Choosing N-representability conditions beyond P, Q and G: the valence electrons of CrH₂⁺ with its Cr–H2 and Cr–H3 bonds stretched to 2.85 Å

CrH₂⁺, bent to 120°, with its Cr–H2 and Cr–H3 bonds stretched from 1.65 to 2.85 Å. It lies in the yz plane. We keep 7 electrons in 8 localized ROHF/def2-SVP orbitals of the quartet, and freeze the other 18. Filled in the mean field: 1 = σ(H2–Cr–H3), 2 = dyz(Cr). Half filled: 3 = dxy(Cr), 4 = dxz(Cr), 5 = d(Cr). Empty: 6 = d′(Cr), 7 = σ*′(H2–Cr–H3), 8 = σ*(H2–Cr–H3).

H = Σ h_pq E_pq + ½ Σ (pq|rs)(E_pq E_rs − δ_qr E_ps), where E_pq = a_p†a_q + b_p†b_q, and a and b annihilate up and down electrons. Our bounds are for this finite model, defined by these rounded integrals, with h_pq = h_qp, (pq|rs) = (qp|rs) = (rs|pq) and all others zero. Repulsion integrals under 5 were replaced by their mean field. All energies are in millihartree.
h11 = −1906, h22 = −3186, h33 = −3762, h44 = −3750, h55 = −3743, h66 = −3638, h77 = −2030, h88 = −2161, h15 = 79, h16 = 78, h17 = 246, h28 = −785, h56 = 8, h57 = −67, h67 = −210
(11|11) = 280, (11|22) = 249, (11|33) = 229, (11|44) = 226, (11|55) = 226, (11|66) = 229, (11|77) = 238, (11|88) = 297, (22|22) = 500, (22|33) = 571, (22|44) = 569, (22|55) = 560, (22|66) = 566, (22|77) = 285, (22|88) = 316, (33|33) = 795, (33|44) = 731, (33|55) = 745, (33|66) = 701, (33|77) = 304, (33|88) = 309, (44|44) = 791, (44|55) = 749, (44|66) = 695, (44|77) = 303, (44|88) = 307, (55|55) = 789, (55|66) = 685, (55|77) = 303, (55|88) = 304, (66|66) = 721, (66|77) = 301, (66|88) = 308, (77|77) = 247, (77|88) = 260, (88|88) = 344
(12|12) = 49, (17|17) = 55, (18|18) = 140, (23|23) = 21, (24|24) = 21, (25|25) = 23, (26|26) = 11, (27|27) = 18, (28|28) = 122, (34|34) = 31, (35|35) = 24, (36|36) = 27, (37|37) = 6, (38|38) = 7, (45|45) = 21, (46|46) = 31, (47|47) = 6, (48|48) = 7, (56|56) = 31, (57|57) = 7, (58|58) = 8, (67|67) = 13, (78|78) = 70
(11|17) = 43, (11|28) = −32, (11|57) = 5, (11|67) = 7, (22|15) = −13, (22|16) = −13, (22|17) = −35, (22|28) = 151, (22|56) = −5, (22|57) = 13, (22|67) = 38, (33|15) = −18, (33|16) = −20, (33|17) = −68, (33|28) = 214, (33|56) = 13, (33|57) = 17, (33|67) = 53, (44|15) = −17, (44|16) = −15, (44|17) = −68, (44|28) = 215, (44|56) = −15, (44|57) = 14, (44|67) = 47, (55|15) = −18, (55|16) = −16, (55|17) = −68, (55|28) = 210, (55|57) = 16, (55|67) = 48, (66|15) = −17, (66|16) = −18, (66|17) = −66, (66|28) = 211, (66|56) = −5, (66|57) = 16, (66|67) = 52, (77|16) = −5, (77|28) = 25, (77|67) = 10, (88|16) = −6, (88|17) = 54, (88|28) = −6, (88|57) = 8, (88|67) = 16
(12|18) = −78, (12|27) = 16, (12|78) = −53, (15|28) = −8, (16|28) = −6, (16|67) = −6, (17|28) = −59, (18|27) = −40, (18|78) = 95, (23|38) = 12, (23|45) = 6, (23|46) = 12, (24|35) = 8, (24|36) = −10, (24|48) = 12, (25|34) = −12, (25|58) = 13, (26|68) = 6, (27|78) = −26, (28|57) = 5, (28|67) = 19, (34|58) = −7, (35|36) = −9, (35|48) = 5, (36|48) = −6, (38|46) = 7, (45|46) = 7

How cheaply can we bound the energy E of the lowest quartet to within 7? The variational 2-RDM (two-electron reduced density matrix) lower bound, or bootstrap, is a semidefinite program. Its unknowns are the one- and two-body moments (expectation values), and it minimizes ⟨H⟩ under conditions that the true state meets. The moments that it finds, the minimizer, need not be those of any state. They can be taken real, and averaged over spin rotations and the changes of orbitals' signs that leave H unchanged. For an open shell, averaging over rotations makes the program smaller but the bound weaker. We start with the sum rules ⟨N⟩ = 7, ⟨E_pq N⟩ = 7⟨E_pq⟩ and ⟨S²⟩ = 15/4, and with ⟨O†O⟩ ≥ 0 for every O that removes two electrons (the P condition), adds two (Q) or moves one (G). At each step we try further conditions, going on to larger ones, up to a limit, if none gains much. We shortlist them by their results, and from that list keep the cheapest that meets the target, or else the cheapest that gains at least two thirds as much as the best.

For orbital 1, say, n1 = E11, q1 = n1 − 1, S1 is its spin, and s1 projects on single occupation. A configuration lists the number of electrons in each orbital. The upper bound comes from a truncated configuration-interaction (CI) trial state, here CI in the configurations 11111101, 12111100, 10111102, 01111111, 02111110 and 00111112, at −13197.78. Its main configurations, with their weights rounded down, are 11111101 52.5%, 12111100 25.7%, 10111102 9.8%, 01111111 6.9%, 02111110 3.3%, 00111112 1.5%. We build several such states with the help of full CI, which is affordable here, and pick one with a small error. Full CI also guides the search, by showing how much is left to gain. Numbers are computed in floating point unless they are called proved. Proved bounds are rounded outwards. Unproved energies and gains can be off by 1 in their last digit, as we round them so that they add up. Working uses the printed numbers, an expectation value given without working uses the unrounded moments, and a 0 may be a small number rounded.

Step 1. P, Q and G give −13229.36, which leaves a gap of 31.58. We show a few of the moments, rounded, in units of 10⁻³. We mostly pick ones that differ a lot from the trial state's, or that a test below depends on.
moment | meaning | trial state | minimizer
q3q5 | excess electrons in dxy(Cr) times excess electrons in d(Cr) | 0 | −37
S1·S3 | spin correlation of σ(H2–Cr–H3) and dxy(Cr) | −306 | 48
S1·S4 | spin correlation of σ(H2–Cr–H3) and dxz(Cr) | −306 | −96
S3·S7 | spin correlation of dxy(Cr) and σ*′(H2–Cr–H3) | −40 | 54
S3·S8 | spin correlation of dxy(Cr) and σ*(H2–Cr–H3) | −219 | −340
S6·S8 | spin correlation of d′(Cr) and σ*(H2–Cr–H3) | −233 | −321
E71E82 | electrons from σ(H2–Cr–H3) to σ*′(H2–Cr–H3) and from dyz(Cr) to σ*(H2–Cr–H3) | −32 | 111
Against the trial state, the minimizer changes the terms of H that move no electrons by +29.4. Among the others, it saves most on moving two electrons from σ(H2–Cr–H3) and dyz(Cr) to σ*′(H2–Cr–H3) and σ*(H2–Cr–H3) (−18.5), then a pair from σ(H2–Cr–H3) to σ*(H2–Cr–H3) (−10.1), then a pair from σ(H2–Cr–H3) to σ*′(H2–Cr–H3) (−8.2).

Erdahl's T1 condition is ⟨O†O + OO†⟩ ≥ 0 for any sum O of products of three annihilators. The three-body terms cancel. T2 is like T1, but for products of a creator followed by two annihilators. The negative eigenvalues of the whole T1 matrix, over spin orbitals, add up to −4605 in those units, with most weight on products of the orbitals 136 (5%), 138 (4%), 135 (4%) and 168 (3%). Those of T2 add up to −24437, led by 8†28 (2%), 8†68 (1%), 8†38 (1%) and 6†68 (1%).

To find the numbered tests, we scan thousands of simple inequalities at the minimizer, and pick a few that it breaks, favouring short ones with a large estimated gain.

(1) While σ*(H2–Cr–H3) holds one electron, the other orbitals have spin 1 or 2, to make 3/2 in all. Then S8·S = ½(S² + S8² − (S − S8)²) is 5/4 or −¾. So S8·S ≥ −¾ s8.
⟨S8·S⟩ = ⟨¾ s8 + S1·S8 + S2·S8 + S3·S8 + S4·S8 + S5·S8 + S6·S8 + S7·S8⟩ = ¾(542) + 74 + (−149) + (−340) + (−250) + (−105) + (−321) + (−74) = −758.5
⟨¾ s8 + S8·S⟩ = ¾(542) + (−758.5) = −352, which is impossible. The trial state gives 57.

(2) X = −q3 − q4 − q5, or 3 less the electrons in dxy(Cr), dxz(Cr) and d(Cr), takes integer values, so X² ≥ X.
⟨X⟩ = ⟨−q3 − q4 − q5⟩ = −(−61) − (−58) − (−71) = 190
⟨X²⟩ = ⟨3 − s3 − s4 − s5 + 2 q3q4 + 2 q3q5 + 2 q4q5⟩ = 3000 − 938 − 940 − 928 + 2(2) + 2(−37) + 2(−35) = 54
⟨½X(X − 1)⟩ = ½(54) − ½(190) = −68, which is impossible. The trial state gives 0.

(3) The spin of dxy(Cr) can couple to σ*′(H2–Cr–H3) only while that holds one electron, and S3·S7 is −¾ in a singlet and ¼ in a triplet. So S3·S7 ≤ ¼ s7.
⟨¼ s7 − S3·S7⟩ = ¼(110) − 54 = −26.5, which is impossible. The trial state gives 69. Mixing in 26.5/95.5 ≈ 28% of the trial state would repair it, so alone it can close at most that much of the gap.

T2′ extends T2 by letting each of its two squares add its own single annihilators, on any of the same orbitals, to O. Braces limit O to some orbitals. Three sets in braces give the orbitals for each of O's three factors. We can ask that a few orbitals have a positive reduced density matrix, with only the electron numbers and spins that the other orbitals can complete. Its higher moments are new unknowns, shared with any other condition on those orbitals.
A condition's cost is its number of Lagrange multipliers: one for an equation or inequality, and r(r + 1)/2 for each spin block with r rows, which makes 6304 for P, Q and G. Its least eigenvalue is that of its matrix at the current minimizer, in the moments' units, with a row for each distinct product of operators. Its gain is the rise in the bound when we add it and solve again. A density matrix has a row for each allowed state. Higher moments are chosen to make the least eigenvalue as large as possible, even where kept conditions share them.
To search for good orbitals for a type of condition, we estimate the gains of many choices, solve with up to three of the most promising, and list the best. Other candidates may just take the orbitals of a numbered test. In all we solve with 14 conditions, and list 10.
condition | cost | least eigenvalue | gain
(1) alone | 1 | – | 0.38
(3) alone | 1 | – | 0.27
(2) alone | 1 | – | 2.49
(1) for every choice of orbitals | 8 | – | 0.42
(3) for every choice of orbitals | 56 | – | 0.43
T2 on {2,8}†{1,5,6}{1,5,6} | 192 | −77 | 1.01
T1 on {1,2,7,8} | 220 | −45 | 14.24
density matrices of {1,3,6}, {2,3,4}, {2,5,6} and {3,6,7} | 416 | −11 | 1.47
T2′ on {3,6,7} | 606 | −42 | 0.28
T2′ on {5,7}†{2,8}{1,5,6} | 744 | −47 | 1.46
We keep T1 on {1,2,7,8}, and the gap falls to 17.34.

Step 2.
moment | meaning | trial state | minimizer
q5 | excess electrons in d(Cr) | 0 | −49
S1·S3 | spin correlation of σ(H2–Cr–H3) and dxy(Cr) | −306 | −33
S1·S4 | spin correlation of σ(H2–Cr–H3) and dxz(Cr) | −306 | −148
S6·S8 | spin correlation of d′(Cr) and σ*(H2–Cr–H3) | −233 | −376
E71E82 | electrons from σ(H2–Cr–H3) to σ*′(H2–Cr–H3) and from dyz(Cr) to σ*(H2–Cr–H3) | −32 | 169

The negative eigenvalues of T1 add up to −3635, led by 168 (5%), 136 (5%), 138 (3%) and 123 (3%). Those of T2 add up to −18949, led by 8†68 (2%), 8†28 (2%), 8†38 (2%) and 6†68 (1%).

(4) The spin of σ*(H2–Cr–H3) can't pair fully with dxy(Cr), dxz(Cr) and d′(Cr) at once. They have spin j ≤ 3/2, and its product with a spin ½ is at least −(j + 1)/2. So S8·(S3 + S4 + S6) ≥ −(5/4) s8.
⟨(5/4) s8 + S3·S8 + S4·S8 + S6·S8⟩ = (5/4)(548) + (−319) + (−246) + (−376) = −256, which is impossible. The trial state gives 71. So alone it can close at most 256/327 ≈ 78% of the gap.

(5) X = −q4 − q5, or 2 less the electrons in dxz(Cr) and d(Cr), takes integer values, so X² ≥ X.
⟨X⟩ = ⟨−q4 − q5⟩ = −(−29) − (−49) = 78
⟨X²⟩ = ⟨2 − s4 − s5 + 2 q4q5⟩ = 2000 − 969 − 949 + 2(−23) = 36
⟨½X(X − 1)⟩ = ½(36) − ½(78) = −21, which is impossible. The trial state gives 0.

(6) W = 3 S6·S8 + 2 S3·S8 vanishes unless σ*(H2–Cr–H3) has an unpaired electron. If only orbital 6 has one too, W ≥ −9/4, and if only 3 has, W ≥ −3/2. If both have, W is 5/4 in the quartet and −5/4 ± ½√7 in the doublets. So, rounding down, W ≥ −(21/8) s8.
⟨(21/8) s8 + 3 S6·S8 + 2 S3·S8⟩ = (21/8)(548) + 3(−376) + 2(−319) = −327.5, which is impossible. The trial state gives 424.

We solve with 27 conditions, and list 12. From a long list like this one we also drop some at random, but never the best of all.
condition | cost | least eigenvalue | gain
(2) alone | 1 | – | 1.29
(4) alone | 1 | – | 0.37
(5) alone | 1 | – | 0.47
T2′ on {2,4} | 81 | −11 | 0.02
density matrix of {3,6,8} | 104 | −4.6 | 0.38
(6) for every choice of orbitals | 336 | – | 0.26
T2′ on {1,3,6} | 606 | −103 | 0.43
T2 on {1,2,5,8}†{6}{1,5,6,7,8} | 802 | −74 | 1.66
T1 on {3,4,5,6,8} | 875 | −47 | 1.23
density matrix of {3,4,5,8} | 878 | −1.4 | 2.20
T1 on {2,3,4,5,6,8} | 2695 | −58 | 1.92
T2′ on {1,2,5,6,8}†{2,6}{1,2,5,6,8} | 4725 | −89 | 2.60
We keep the density matrix of {3,4,5,8}, and the gap falls to 15.14.

Step 3.
moment | meaning | trial state | minimizer
S1·S4 | spin correlation of σ(H2–Cr–H3) and dxz(Cr) | −306 | −174
S2·S3 | spin correlation of dyz(Cr) and dxy(Cr) | 130 | 171
S6·S8 | spin correlation of d′(Cr) and σ*(H2–Cr–H3) | −233 | −375
E63E84 | electrons from dxy(Cr) to d′(Cr) and from dxz(Cr) to σ*(H2–Cr–H3) | 0 | 89
E71E82 | electrons from σ(H2–Cr–H3) to σ*′(H2–Cr–H3) and from dyz(Cr) to σ*(H2–Cr–H3) | −32 | 139

The negative eigenvalues of T1 add up to −2854, led by 168 (7%), 268 (3%), 568 (3%) and 136 (3%). Those of T2 add up to −14762, led by 8†68 (2%), 8†28 (2%), 6†68 (1%) and 8†16 (1%).

(7) This tests the amplitude for moving two electrons from dxy(Cr) and dxz(Cr) to d′(Cr) and σ*(H2–Cr–H3) with the T2 operators u = E42a8 and v = E63a2, writing (u,v) for ⟨u†v + vu†⟩.
(u,u) = ⟨½ − ½ q2q4 + ½ q2q8 − ½ q4q8 − 2 S2·S4⟩ = 500 − ½(29) + ½(−385) − ½(−16) − 2(162) = −23, which is already impossible
(v,v) = ⟨½ + ½ q2q3 − ½ q2q6 − ½ q3q6 − 2 S3·S6⟩ = 500 + ½(−33) − ½(15) − ½(3) − 2(232) = 10.5
(u,v) = ⟨−½ E63E84⟩ = −½(89) = −44.5
For O = u + v, (O,O) = −23 + 10.5 + 2(−44.5) = −101.5, which is impossible. The trial state gives 38.

(8) Let F be the part of H on dyz(Cr) and dxy(Cr), with the mean field of electrons outside (1 in orbital 1, 1 in orbital 4, 1 in orbital 5, 1 in orbital 6, 1 in orbital 8), which makes h22 = −1039, h33 = −1091.5 and h23 = 0.
Diagonalizing it for each number of electrons and spin that can occur there, and rounding down to eighths, shows that F is at least: (0, 0) 0, (1, ½) −1091.5, (2, 0) −1580.375, (2, 1) −1580.5, (3, ½) −1548.5, (4, 0) −724.
With X = n2 + n3 − 2, it follows that F ≥ L = −1580.5 − 228 X + 260 X². This is a subsystem constraint.
As plain numbers, the minimizer has ⟨F⟩ = −1523.37, ⟨X⟩ = 0.1755 and ⟨X²⟩ = 0.3808, so ⟨F − L⟩ = −1523.37 + 1580.5 + 228(0.1755) − 260(0.3808) ≈ −1.86, which is impossible. The trial state gives 0.9. So alone it can close at most 1.86/2.76 ≈ 67% of the gap.

We solve with 10 conditions, and list 8.
condition | cost | least eigenvalue | gain
(8) alone | 1 | – | 0.07
(7) with any coefficients | 3 | −54 | 0.12
density matrix of {2,3} | 15 | −15 | 0.10
T2 on {4,6}†{2}{3,8} | 46 | −27 | 0.22
density matrices of {1,5,6,8} and {2,4,6,8} | 1756 | −1.8 | 2.64
T1 on {1,2,5,6,7,8} | 2695 | −82 | 5.58
T2′ on {1,2,5,6,8}†{2,6}{1,2,5,6,8} | 4725 | −84 | 2.18
T2 on {1,2,5,6,7,8}†{2,5,6,8}{2,5,6,8} | 5322 | −81 | 2.77
We keep T1 on {1,2,5,6,7,8}, and the gap falls to 9.56.

Step 4. The unit is now 10⁻⁴.
moment | meaning | trial state | minimizer
q3n7 | excess electrons in dxy(Cr) times electrons in σ*′(H2–Cr–H3) | 0 | 192
S1·S3 | spin correlation of σ(H2–Cr–H3) and dxy(Cr) | −3057 | −1327
S1·S4 | spin correlation of σ(H2–Cr–H3) and dxz(Cr) | −3062 | −1536
S2·S3 | spin correlation of dyz(Cr) and dxy(Cr) | 1301 | 1652
E82 | an electron from dyz(Cr) to σ*(H2–Cr–H3) | −1346 | −2073
Against the trial state, the minimizer changes the terms of H that move no electrons by +42.2. Among the others, it saves most on moving an electron from dyz(Cr) to σ*(H2–Cr–H3) (−23.5), then two electrons from σ(H2–Cr–H3) and dyz(Cr) to σ*′(H2–Cr–H3) and σ*(H2–Cr–H3) (−14.8), then a pair from σ(H2–Cr–H3) to σ*(H2–Cr–H3) (−9.3).

The negative eigenvalues of T1 add up to −11585, led by 136 (7%), 146 (6%), 123 (5%) and 238 (5%). Those of T2 add up to −63652, led by 8†68 (2%), 8†28 (2%), 2†23 (2%) and 2†24 (2%).

(9) The spin of dxy(Cr) can couple to dyz(Cr) only while that holds one electron. So S2·S3 ≤ ¼ s2.
⟨¼ s2 − S2·S3⟩ = ¼(5674) − 1652 = −233.5, which is impossible. The trial state gives 187.

(10) An orbital that is empty or doubly occupied acts as a spin ½ (Anderson's pseudospin), which adding a pair flips. W = ¼[(n3 − 1)(n7 − 1) − (E37² + E73²)] is a product of the pseudospins of dxy(Cr) and σ*′(H2–Cr–H3). It is ¼ or −¾ if neither is singly occupied, and otherwise 0. So W ≤ ¼(1 − s3).
⟨¼(1 − s3) − W⟩ = ⟨¼ + ¼ q3 − ¼ s3 − ¼ q3n7 + ½ E73²⟩ = 2500 + ¼(−71) − ¼(9899) − ¼(192) + ½(−56) = −68.5, which is impossible. The trial state gives 0.

We solve with 20 conditions, and list 12.
condition | cost | least eigenvalue | gain
density matrix of {3,7} | 15 | −34 | 0.06
density matrix of {2,3} | 15 | −117 | 0.04
(10) for every choice of orbitals | 56 | – | 0.06
(9) for every choice of orbitals | 56 | – | 0.07
density matrix of {3,4,6,8} | 878 | −9.4 | 0.61
T2 on {1,2,5,6,7,8}†{2,5,6,8}{2,5,6,8} | 5322 | −80 | 0.13
T2 on {1,3,4,5,6}†{3,5,6}{1,4,5,6} | 6085 | −542 | 0.27
T1 on {1,2,3,4,6,7,8} | 6958 | −579 | 1.51
T2′ on {1,2,3,7,8} | 10455 | −856 | 1.26
T2′ on {1,2,3,4,6}†{1,2,5,6}{3,4,5,6} | 13773 | −959 | 0.93
all of T1 | 15792 | −601 | 1.81
T2′ on {1,2,3,4,6,7,8}†{2,5,8}{1,2,3,4,5,6} | 34485 | −1021 | 2.84
The last addition has cut the gain of T2 on {1,2,5,6,7,8}†{2,5,6,8}{2,5,6,8} from 2.77 to 0.13. We keep T2′ on {1,2,3,4,6,7,8}†{2,5,8}{1,2,3,4,5,6}, and the gap falls to 6.72.

These four additions cost 38278, and meet the target. Leaving out each addition in turn would lose 0.00, 0.92, 2.08 and 2.84. So T1 on {1,2,7,8}, the costliest that the target can spare, could now be dropped, which would save 220 and leave a gap of 6.72. For comparison, P, Q and G would leave 8.69 with all of T1 at a cost of 15792, or 10.31 with all of T2′ at a cost of 164856.

For the member of the multiplet with Sz = S, which S₊ annihilates, instead of the average over rotations, P, Q and G alone would cost 18200 and leave an energy gap of 18.41.

For the conditions that we kept, the Lagrange multipliers write H as a constant plus terms with nonnegative expectation values (a sum-of-squares certificate, too long to print). Rounding them and the trial state, checking in exact arithmetic and rounding the result outwards proves −13204.50 ≤ E ≤ −13197.77.
Evaluating the certificate in the trial state shows where the remaining gap is, rounded so as to add up: 0.58 in P, 2.18 in G, 1.43 in T1 on {1,2,5,6,7,8} and 2.53 in T2′ on {1,2,3,4,6,7,8}†{2,5,8}{1,2,3,4,5,6}. The other conditions have under 0.01 each. Full CI gives −13200.26, so 2.48 of the gap is the trial state's own error.